Heat-bath dynamics of sequences of 4 letters with forbidden neighbours

Each site of an infinite chain holds one of a, b, c, d. There may be no string bc, bd, cb, cd, db or dc. A configuration's weight has a factor 3 for each b. At rate 1 each site is redrawn given all the others. Bound the generator's gap Δ in equilibrium.

All bounds are rounded outwards (lower ones down, upper ones up). The percentage width comes from the printed bounds.

Minus the generator is H = Σhᵢ, with projectors hᵢ = 1 − (conditional average over site i). In each context, with a dot for that site, the odds of a:b:c:d are
1:3:1:1 in a·a
1:3:0:0 in a·b b·a b·b
1:0:1:0 in a·c c·a c·c
1:0:0:1 in a·d d·a d·d
Elsewhere its value is forced.
The moves connect all fillings of 2 or more sites, so only constants are invariant.

Path coupling gives Δ ≥ κ if a one-site difference between two copies always heals faster, by κ, than it spreads. The same update rule extends to forbidden configurations, so the copies may pass through those. The difference heals at rate 1, and spreads at the total variation by which it shifts a neighbour's law. When the site beyond is a, b, c, d, that is:
difference | either side | worst total
a/b | 1/3, 0, 1/2, 1/2 | 1
a/c | 2/3, 3/4, 0, 1/2 | 3/2
a/d | 2/3, 3/4, 1/2, 0 | 3/2
b/c | 3/4, 3/4, 1/2, 0 | 3/2
b/d | 3/4, 3/4, 0, 1/2 | 3/2
c/d | 1/2, 0, 1/2, 1/2 | 1
So κ = 1 − 3/2 = −1/2, which fails.

H² is H plus anticommutators, and only nearby ones can be negative. They obey {hᵢ,hⱼ} ≥ −c(hᵢ + hⱼ), with c the largest canonical correlation below 1 between the two sites, given the rest. The leading cases, one for each nonzero value:
context | joint weights | c²
a··a | [[1,3,1,1], [3,9,0,0], [1,0,1,0], [1,0,0,1]] | (4x − 1)(576x² − 244x + 9) = 0, x = (61 + 5√97)/288
a··b | [[1,3,0,0], [3,9,0,0], [1,0,0,0], [1,0,0,0]] | 1/4
a··c | [[1,0,1,0], [3,0,0,0], [1,0,1,0], [1,0,0,0]] | 1/3
b··c | [[1,0,1,0], [3,0,0,0], [0,0,0,0], [0,0,0,0]] | 3²/(2·3·4·1) = 3/8
So c ≤ 0.619: H² ≥ (1 − 2c)H has coefficient −0.238 and fails.

The transfer matrix on a, b, c, d is [[1,3,1,1], [1,3,0,0], [1,0,1,0], [1,0,0,1]]. From (x − 1)(x³ − 5x² + 2x + 6) = 0 its top eigenvalue is 4.177, with left vector (1, 2.548, 0.3147, 0.3147) and right (1, 0.8493, 0.3147, 0.3147). Unrounded, these give P(aa) = 0.0712, P(ab) = 0.1814, P(ac) = 0.0224, P(ad) = 0.0224, P(ba) = 0.1814, P(bb) = 0.4622, P(ca) = 0.0224, P(cc) = 0.0071, P(da) = 0.0224, P(dd) = 0.0071.

Upper bounds. A test function Σₓe^(ikx)uₓ gives Δ ≤ f/S, its Dirichlet form over its variance, per site. Below, [w] is 1 where the string w occurs and 0 elsewhere. For u = [b] − [c] at k = 0, f sums probability × rate × |change|² over one direction of each move that contributes: a(b→a)a 0.0511 × 1/6 × 1; a(b→a)b 0.130 × 1/4 × 1; a(c→a)a 0.0170 × 1/6 × 1; a(c→a)c 0.00536 × 1/2 × 1; a(c→b)a 0.0170 × 1/2 × 4; a(d→b)a 0.0170 × 1/2 × 1; a(d→c)a 0.0170 × 1/6 × 1; b(b→a) 0.462 × 1/4 × 1; c(c→a) 0.00705 × 1/2 × 1. S is the Fourier sum of the covariances at all distances, and both come from unrounded values. The best few distinct bounds from each length of string, with k the best multiple of π/2 or π/3 for each u:
u | mean | covariance at distance 0, 1, … | k | S | f | Δ ≤
[b] | 0.644 | 0.229, 0.0480, 0.0283 | 0 | 0.4148 | 0.1737 | 0.419
[c] | 0.0295 | 0.0286, 0.00618, 0.00251 | 0 | 0.0484 | 0.0204 | 0.422
[b] − [c] | 0.614 | 0.296, 0.0921, 0.0414 | 0 | 0.615 | 0.211 | 0.344
[c] − [d] | 0 | 0.0589, 0.0141, 0.00338 | 0 | 0.0960 | 0.0465 | 0.485
[ac] | 0.0224 | 0.0219, −0.000502, 0.000782 | 0 | 0.02296 | 0.01505 | 0.656
[bb] | 0.462 | 0.249, 0.118, 0.0247 | 0 | 0.581 | 0.397 | 0.684
Optimizing u on 2, 3, 4, 5 sites (6, 18, 48, 132 parameters, 0.1 s) gives Δ ≤ 0.267, 0.244, 0.243, 0.243 at k = 0.

Lower bounds. Let εₘ be the least nonzero level of m consecutive terms with the worst fixed boundary. Terms more than 1 apart commute, so their products are ≥ 0, and ‖h‖ ≤ 1. Squaring the block and adding its translates, as Knabe did, then gives Δ ≥ (mεₘ − 1)/(m − 1). Gosset and Mozgunov's weights j(m + 1 − j) on the terms give (35/32)(ε₅ − 1/7) at m = 5. A semidefinite program also finds a γ for which H² − γH splits into positive m-term pieces and positive distant products, so Δ ≥ γ.
m | largest matrix | εₘ ≥ | that boundary | Knabe | Gosset–Mozgunov | unknowns in the program | γ | seconds
2 | 10 | 0.3812 | a…a | none | none | 15 | fails (≈ −0.23) | 0.04
3 | 28 | 0.3039 | a…c | none | 0.00541 | 171 | 0.172 | 0.1
4 | 76 | 0.2656 | c…c | 0.0208 | 0.0780 | 1449 | 0.225 | 1
5 | 208 | 0.2474 | c…c | 0.0592 | 0.114 | – | not run | 0.1

So 0.225 ≤ Δ ≤ 0.243, a width of 7.4% of the upper bound.